Weighted cluster bounds for the extended Hubbard model of poly(3,4-thienylene methine)

An infinite chain of C5H3S units is modelled by one π orbital on each of the sites A, B, C, D, F (carbon); E (sulfur). Each cell's bonds, with the far end's cell offset in brackets, are of four types:
  α: A–B, C–D, with t = 2.6
  β: B–C, with t = 2.2
  γ: C–F, F–B(1), with t = 2.2
  δ: A–E, D–E, with t = 1.7
Coordination numbers are 2 for A, D, E and F, and 3 for B and C.

  H = Σ_bonds [−t T_ij + V q_i q_j] + Σ_sites (U/2) q_i²,

with T_ij = Σ_σ (c†_iσ c_jσ + h.c.) and q_i = n_i − Z_i. Here V = 3 and U = 8; Z = 1 on A, B, C, D and F; Z = 2 on E. Energies are in eV. There are n = 7/6 electrons per site, or 7 per cell, and e is the ground-state energy per site. How well do clusters of 2 to 7 sites bound e from below?

Bounds are rounded outwards (lower ones down, upper ones up), and levels are rounded down unless marked “about”. Unless stated otherwise, gaps and percentages come from the printed numbers.

Single bonds. Sharing each site's terms equally among its bonds writes H as a sum of two-site operators h.
  α, 2 per cell (1 = A, 2 = B): h = −2.6 T_12 + 3 q_1 q_2 + 2 q_1² + (4/3) q_2². With N = 0 to 4 electrons the lowest levels are 19/3, 5/3 − (1/15)√1546 ≥ −0.9547, −5.0361, 5/3 − (1/15)√1546 ≥ −0.9547 and 19/3.
  β, 1 per cell (1 = B, 2 = C): h = −2.2 T_12 + 3 q_1 q_2 + (4/3)(q_1² + q_2²). The levels are 17/3, −13/15, −4.5699, −13/15 and 17/3.
  γ, 2 per cell (1 = C, 2 = F): h = −2.2 T_12 + 3 q_1 q_2 + (4/3) q_1² + 2 q_2². The levels are 19/3, 5/3 − (1/15)√1114 ≥ −0.5585, −4.2365, 5/3 − (1/15)√1114 ≥ −0.5585 and 19/3.
  δ, 2 per cell (1 = A, 2 = E): h = −1.7 T_12 + 3 q_1 q_2 + 2(q_1² + q_2²). The levels are 16, 7.5 − 0.1√314 ≥ 5.7279, −1.0444, 0.5 − 0.1√314 ≥ −1.2721 and 2.
The minima add, so e ≥ [2 × (−5.0361) − 4.5699 + 2 × (−4.2365) + 2 × (−1.2721)]/6 ≥ −4.2766.

Upper bounds come from trial states. Uncorrelated sites, filled at random so as to minimize just the on-site terms, have energy 0. A Hartree–Fock state in a doubled cell (local spins up to 0.34, hardly any net spin) gives e ≤ −1.5661. Matrix-product states of bond dimension 16, 40 and 100 give e ≤ −1.7039, −1.7132 and −1.7150. A gap is the distance from a lower bound to −1.7150, relative to the energy 1.7150 gained over the uncorrelated sites.

Anderson's clusters. Averaging a ground state over the lattice's symmetries keeps its energy and gives equivalent terms equal means. The equivalent sites are A ~ D and B ~ C. So if a cluster operator h has the same total coefficient, for each type of term, as one cell of H − μ Σ q_i, then 6e = ⟨h⟩, which is at least the lowest level λ of h over all sectors of particle number and Sᶻ. Each bound has its own best μ, and a cluster's means refer to a mixture of the lowest states of h with the right density. Several clusters (I, II, …) may share h, and then their λ add. In equal sharing, each of them counts once for every symmetric copy that it has per cell. The table gives the lower bound on e when each total is shared equally, and when the shares are optimized. Sites are named by position, so B1 is site B of cell 1.
row | sites | shape | bonds | largest sector | equal weights | optimized | gap | seconds
(a) | A0 B0 C0; C0 D0 F0; A0 B0 E0 | path; path; path | 1α 1β; 1α 1γ; 1α 1δ | 9 | −3.0603 | −2.6901 | 57% | 0.2
(b) | A0 B0 E0; B0 C0 F0; A0 D0 E0 | path; path; path | 1α 1δ; 1β 1γ; 2δ | 9 | −3.3765 | −2.9332 | 71% | 0.1
(c) | B0 C0 D0 F0; A0 B0 D0 E0; C0 D0 F0 B1 | star; path; path | 1α 1β 1γ; 1α 2δ; 1α 2γ | 36 | −2.5026 | −1.9757 | 15% | 0.5
(d) | B0 C0 D0 E0 F0; A0 B0 C0 D0 E0; C0 D0 F0 A1 B1 | tree; 5-ring; path | 1α 1β 1γ 1δ; 2α 1β 2δ; 2α 2γ | 100 | −2.2608 | −1.8993 | 11% | 0.9
(e) | B0 C0 D0 E0 F0; A0 B0 C0 D0 E0; B0 C0 D0 F0 B1 | tree; 5-ring; tree | 1α 1β 1γ 1δ; 2α 1β 2δ; 1α 1β 2γ | 100 | −2.3288 | −1.8966 | 11% | 1
(f) | A0 B0 C0 D0 E0 F0; A0 B0 C0 D0 F0 B1 | 5-ring, one dangling site; tree | 2α 1β 1γ 2δ; 2α 1β 2γ | 400 | −2.1760 | −1.8576 | 8.3% | 2
(g) | A0 B0 C0 D0 E0 F0; B0 C0 D0 E0 F0 B1 | 5-ring, one dangling site; tree | 2α 1β 1γ 2δ; 1α 1β 2γ 1δ | 400 | −2.1902 | −1.8435 | 7.5% | 2
(h) | A0 B0 C0 D0 E0 F0 B1 | 5-ring, two dangling sites | 2α 1β 2γ 2δ | 1225 | −2.1968 | −1.8230 | 6.3% | 2
With equal weights (h) loses to some smaller cluster. Optimized, (c) with 4 sites beats every equal-weight row.

Number the sites as listed, from 1. Row (b) has bonds α 12, δ 13 in I, β 12, γ 23 in II and δ 13 23 in III. In its certificate, at μ = −0.96, h is the sum over rows of the coefficient times the average of the operators.
operators | equal share | mean at equal shares (uncertified) | optimized coefficient, rounded
T_ij on δ bonds, total −3.4:
  I: T_13 | 1/2 | 0.36 | −3.06
  III: T_13, T_23 | 1/2 | 0.92 | −0.34
q_i² on A and D, total 8:
  I: q_1² | 1/2 | 0.49 | 7.98
  III: q_1², q_2² | 1/2 | 0.19 | 0.02
q_i² on B and C, total 8:
  I: q_2² | 1/3 | 0.49 | 1.71
  II: q_1² | 1/3 | 0.07 | 0.25
  II: q_2² | 1/3 | 0.49 | 6.04
q_i² on E, total 4:
  I: q_3² | 2/3 | 0.03 | 2.89
  III: q_3² | 1/3 | 0.45 | 1.11
q_i q_j on δ bonds, total 6:
  I: q_1 q_3 | 1/2 | −0.02 | 4.78
  III: q_1 q_3, q_2 q_3 | 1/2 | −0.20 | 1.22
q_i on A and D, total 1.92:
  I: q_1 | 1/2 | −0.05 | 1.85
  III: q_1, q_2 | 1/2 | 0.16 | 0.07
q_i on B and C, total 1.92:
  I: q_2 | 1/3 | 0.08 | 2.51
  II: q_1 | 1/3 | 0.005 | −0.35
  II: q_2 | 1/3 | 0.04 | −0.24
q_i on E, total 0.96:
  I: q_3 | 2/3 | −0.03 | 1.45
  III: q_3 | 1/3 | −0.37 | −0.49
The terms that leave no choice add −5.2 T_12 + 6 q_1 q_2 on I; −2.2 T_12 − 4.4 T_23 + 4 q_3² + 3 q_1 q_2 + 6 q_2 q_3 + 0.96 q_3 on II.
With 0, 1, 2, … electrons the lowest levels are about 29.55, 5.63, −6.74, −9.634, −9.634, 0.68, 20.05 on I; 18.92, 1.10, −7.870, −7.868, −7.867, 1.75, 19.66 on II; 7.81, 2.76, −0.101, −0.094, −0.097, −0.063, 0.09 on III. The proved minima give e ≥ [−9.6345 − 7.8697 − 0.1011]/6 ≥ −2.9343. A separate certificate, not shown, has less rounded coefficients, and its own minima over all particle numbers give −2.9332. Equal weights let ⟨T_13⟩ in III exceed ⟨T_13⟩ in I by 0.56, and the optimum brings both to about 0.58.

Reweighting (b) gains 0.4433, or 27% of its gap at equal weights. By the unrounded bounds of separate runs, reweighting only q_i² gives 88% of that gain, only q_i gives 12%, only q_i q_j gives 12% and only T_ij gives 8%. Reweighting all but q_i² gives 13%, all but q_i gives 97%, all but q_i q_j gives 99% and all but T_ij gives 94%.

The gap 1.2182 of (b) splits among the terms of H by the difference of their uncertified means:
term | coefficient per site | mean in the bound | in the best trial state | part of the gap
T_ij on α bonds | −13/15 | 1.8866 | 1.3926 | 0.428
T_ij on β bonds | −11/30 | 0.7131 | 0.6983 | 0.005
T_ij on γ bonds | −11/15 | 1.8008 | 0.8858 | 0.671
T_ij on δ bonds | −17/30 | 0.5775 | 0.6717 | −0.053
q_i² on A and D | 4/3 | 0.4239 | 0.3166 | −0.143
q_i² on B and C | 4/3 | 0.4242 | 0.3805 | −0.058
q_i² on E | 2/3 | 0.0910 | 0.2160 | 0.083
q_i² on F | 2/3 | 0.4135 | 0.2447 | −0.113
q_i q_j on α bonds | 1 | −0.3800 | −0.2049 | 0.175
q_i q_j on β bonds | 0.5 | −0.1307 | −0.0975 | 0.017
q_i q_j on γ bonds | 1 | −0.3654 | −0.1105 | 0.255
q_i q_j on δ bonds | 1 | −0.0450 | −0.0943 | −0.049

Result: −1.8230 ≤ e ≤ −1.7150 eV, a gap of 6.3%. The lower bound comes from row (h), by a separate certificate that is not shown. The best mean-field energy found, −1.5661, is too high by 0.1489 to 0.2569.